Building Bazley's bound for ¹Σ⁺, ³Σ⁺ and ³Π in LiHeH₂⁵⁺ (line, R = 0.8 bohr)

Two electrons move in the continuum around fixed nuclei: H(1), Li, He and H(2) lie on a line in that order, with spacing R, where R = 0.8. In atomic units Ĥ = h₁ + h₂ + 1/r₁₂, with h = −∇²/2 − 1/r_H(1) − 3/r_Li − 2/r_He − 1/r_H(2). Energies omit the nuclear repulsion, 2/0.8 + 3/0.8 + 6/0.8 + 2/1.6 + 3/1.6 + 1/2.4 ≈ 17.292. The point group is C∞v, of whose rotations about the z axis only multiples of 45° are used to sort the states. In each of the sectors ¹Σ⁺ (totally symmetric), ³Σ⁺ and ³Π (transforming like x), the levels are E₀ ≤ E₁ ≤ …, with each multiplet counted once. Which configurations carry the lower bound on E₀?

Bounds are rounded outwards (lower ones down, upper ones up). Gaps and percentages come from the printed numbers.

The states of h below −1.14 are counted by the eigenvalues above 1 of its Birman–Schwinger kernel. Expanding that in 2024 Sturmians, with a bound on the rest, shows that eigenvalue number 31 is at most 0.977, so there are only 30: 10×σ + 6×π + 3×δ + φ. Gaussian orbitals |i⟩ approximate those, and 3×σ + 2×π more, marked °, allow for correlation. Bounds on their residuals prove h ≥ Σ eᵢ|i⟩⟨i| − 1.14(1 − P), where P projects on all 37. These are the main ones used below, with their radius about the centre of charge, their mean inverse distance from each kind of centre (which shows where they sit) and their e:

orbital | √⟨r²⟩ | ⟨1/r_H(1)⟩ | ⟨1/r_Li⟩ | ⟨1/r_He⟩ | ⟨1/r_H(2)⟩ | e
1σ | 0.602 | 1.11 | 2.89 | 1.56 | 0.72 | −9.019
2σ | 0.909 | 0.91 | 1.43 | 2.05 | 1.20 | −6.060
1π | 1.16 | 0.76 | 1.08 | 0.99 | 0.66 | −4.086
3σ | 1.46 | 1.27 | 1.10 | 0.82 | 0.78 | −3.926
4σ | 1.6 | 0.62 | 0.90 | 0.80 | 1.00 | −3.040
5σ | 1.8 | 0.75 | 0.74 | 0.99 | 0.69 | −2.846
2π | 1.7 | 0.67 | 0.71 | 0.73 | 0.68 | −2.648
3π | 2.5 | 0.47 | 0.58 | 0.54 | 0.43 | −2.105
6σ | 2.8 | 0.57 | 0.56 | 0.44 | 0.38 | −1.946
9σ | 3.3 | 0.39 | 0.42 | 0.48 | 0.40 | −1.540
6π | 4.2 | 0.30 | 0.35 | 0.33 | 0.28 | −1.266
10σ | 4.7 | 0.33 | 0.34 | 0.28 | 0.25 | −1.178
11σ° | 2.0 | 0.83 | 1.21 | 1.79 | 1.33 | −0.818
8π° | 2.1 | 0.71 | 1.37 | 1.05 | 0.59 | −0.213
13σ° | 2.0 | 1.05 | 2.54 | 0.99 | 0.56 | 0.083

Without repulsion a configuration has its bare energy, the sum of its e. A state with an electron outside P is only known to lie above −9.019 − 1.14 = −10.159, a ceiling on every bound from these orbitals. Bazley's projection restores part of the repulsion: by Cauchy–Schwarz, 1/r₁₂ is at least the operator that is (Q r₁₂ Q)⁻¹ on a set Q of configurations and 0 elsewhere, so that replacement lowers every level. A bound is set either by an eigenvalue of the matrix inside Q or by something left outside. Q starts from the lowest configuration. Each later step adds the lowest one outside if that holds the bound down, and otherwise the one that gains most at that step. The first few give a certificate: with their bare energies D on a diagonal and a rounded matrix M ≥ Q r₁₂ Q, completing squares in D + M⁻¹ − x leaves as many negative ones as there are eigenvalues below x. That is done with the exact M⁻¹ and shown rounded, without terms under 0.0005, and rounding M and x can leave it a little below the table's row for the same configurations. The conclusions use each table's last row, and not these short certificates.

¹Σ⁺ has 13·14/2 (σ⊗σ) + 8·9/2 (π⊗π) + 3·4/2 (δ⊗δ) + 1·2/2 (φ⊗φ) = 134 configurations. From above, 256 correlated Gaussians give −16.3146, which leaves 1.7234 to recover from bare (1σ)².

added to Q | its bare energy | bound set by | E₀ ≥ | recovered
(1σ)² | −9.019 − 9.019 = −18.038 | Q's matrix | −16.660 | 80.0%
1σ 3σ | −9.019 − 3.926 = −12.945 | Q's matrix | −16.613 | 82.7%
(2σ)² | −6.060 − 6.060 = −12.120 | Q's matrix | −16.592 | 83.9%
1σ 13σ° | −9.019 + 0.083 = −8.936 | Q's matrix | −16.577 | 84.8%
1σ 6σ | −9.019 − 1.946 = −10.965 | Q's matrix | −16.562 | 85.6%
1σ 10σ | −9.019 − 1.178 = −10.197 | Q's matrix | −16.548 | 86.5%
1σ 4σ | −9.019 − 3.040 = −12.059 | Q's matrix | −16.535 | 87.2%
all 134 |  | Q's matrix | −16.434 | 93.1%

For the first three, with x = −16.596:

rows of M | rows of M⁻¹, to four decimals | diagonal of D + M⁻¹ − x
0.727  −0.199  0.137 | 1.4556  0.1892  −0.1500 | 0.0136
−0.199  1.382  −0.188 | 0.1892  0.7655  0.1081 | 4.4165
0.137  −0.188  1.092 | −0.1500  0.1081  0.9532 | 5.4292

The quadratic form is about 5.429(v₃ − 0.028v₁ + 0.020v₂)² + 4.414(v₂ + 0.044v₁)² + 0.0011v₁². Outside Q nothing is below 1σ 2σ at −15.079, so E₀ ≥ −16.596, against the table's −16.592.

³Σ⁺ has 13·12/2 (σ⊗σ) + 8·7/2 (π⊗π) + 3·2/2 (δ⊗δ) = 109 configurations. From above, 256 correlated Gaussians give −14.1215, which leaves 0.9575 to recover from bare 1σ 2σ.

added to Q | its bare energy | bound set by | E₀ ≥ | recovered
1σ 2σ | −9.019 − 6.060 = −15.079 | Q's matrix | −14.232 | 88.5%
2σ 3σ | −6.060 − 3.926 = −9.986 | Q's matrix | −14.207 | 91.1%
1σ 5σ | −9.019 − 2.846 = −11.865 | Q's matrix | −14.196 | 92.2%
1σ 4σ | −9.019 − 3.040 = −12.059 | Q's matrix | −14.191 | 92.7%
1σ 11σ° | −9.019 − 0.818 = −9.837 | Q's matrix | −14.187 | 93.2%
1σ 9σ | −9.019 − 1.540 = −10.559 | Q's matrix | −14.183 | 93.6%
2σ 6σ | −6.060 − 1.946 = −8.006 | Q's matrix | −14.180 | 93.9%
all 109 |  | Q's matrix | −14.147 | 97.3%

For the first three, with x = −14.198:

rows of M | rows of M⁻¹, to four decimals | diagonal of D + M⁻¹ − x
1.181  −0.262  −0.190 | 0.8873  0.1227  0.0831 | 0.0063
−0.262  1.798  0.143 | 0.1227  0.5766  −0.0325 | 4.7886
−0.190  0.143  1.818 | 0.0831  −0.0325  0.5613 | 2.8943

The quadratic form is about 4.789(v₂ + 0.026v₁ − 0.007v₃)² + 2.894(v₃ + 0.029v₁)² + 0.0007v₁². Outside Q nothing is below 1σ 3σ at −12.945, so E₀ ≥ −14.198, against the table's −14.196.

³Π has 13·8 (σ⊗π) + 8·3 (π⊗δ) + 3·1 (δ⊗φ) = 131 configurations. From above, 256 correlated Gaussians give −12.2127, which leaves 0.8923 to recover from bare 1σ 1π.

added to Q | its bare energy | bound set by | E₀ ≥ | recovered
1σ 1π | −9.019 − 4.086 = −13.105 | Q's matrix | −12.316 | 88.4%
1σ 3π | −9.019 − 2.105 = −11.124 | Q's matrix | −12.297 | 90.6%
1π 3σ | −4.086 − 3.926 = −8.012 | Q's matrix | −12.289 | 91.4%
1σ 8π° | −9.019 − 0.213 = −9.232 | Q's matrix | −12.282 | 92.2%
1σ 6π | −9.019 − 1.266 = −10.285 | Q's matrix | −12.272 | 93.4%
2σ 2π | −6.060 − 2.648 = −8.708 | Q's matrix | −12.268 | 93.8%
1π 4σ | −4.086 − 3.040 = −7.126 | Q's matrix | −12.265 | 94.1%
all 131 |  | Q's matrix | −12.235 | 97.5%

For the first three, with x = −12.291:

rows of M | rows of M⁻¹, to four decimals | diagonal of D + M⁻¹ − x
1.268  −0.307  −0.159 | 0.8233  0.1059  0.0717 | 0.0093
−0.307  2.370  0.023 | 0.1059  0.4356  0.0038 | 1.6026
−0.159  0.023  1.791 | 0.0717  0.0038  0.5647 | 4.8437

The quadratic form is about 4.844(v₃ + 0.015v₁ + 0.001v₂)² + 1.603(v₂ + 0.066v₁)² + 0.0012v₁². Outside Q nothing is below 1σ 2π at −11.667, so E₀ ≥ −12.291, against the table's −12.289.

Taking out of the full Q every configuration with an orbital of one symmetry lowers the bounds by:

orbitals | ¹Σ⁺ | ³Σ⁺ | ³Π
σ | 1.604 (to bare (1σ)²) | 0.932 (to bare 1σ 2σ) | 0.870 (to bare 1σ 1π)
π | 0.041 | 0.007 | 0.870 (to bare 1σ 1π)
δ | under 0.001 | under 0.001 | 0.004
φ | under 0.001 | unused | under 0.001

The full bounds took 45 s. In the vector that attains each (uncertified), the slack comes from the projected repulsion and from replacing h by e. Those two parts reach from the unrounded bound up to that vector's own true energy, and so need not add up to the gap to the Gaussians' upper bound. That gap is also given relative to the ionization energy (the ion's ground energy, from a separate trial function, less this level's upper bound: −9.017 + 16.314 = 7.297 for ¹Σ⁺, −9.017 + 14.121 = 5.104 for ³Σ⁺, −9.017 + 12.212 = 3.195 for ³Π).

sector | leading weights | true − projected repulsion | ⟨h₁ + h₂⟩ − bare | gap
¹Σ⁺ | (1σ)² 0.985, 1σ 2σ 0.0055, 1σ 3σ 0.0044 | 1.6613 − 1.5324 = 0.1289 | 0.0065 | 0.1194 (1.6%)
³Σ⁺ | 1σ 2σ 0.995, 1σ 5σ 0.0014, 2σ 3σ 0.0011 | 0.9341 − 0.9128 = 0.0213 | 0.0055 | 0.0255 (0.50%)
³Π | 1σ 1π 0.987, 1σ 3π 0.0085, 1σ 2π 0.0013 | 0.8578 − 0.8390 = 0.0188 | 0.0058 | 0.0223 (0.70%)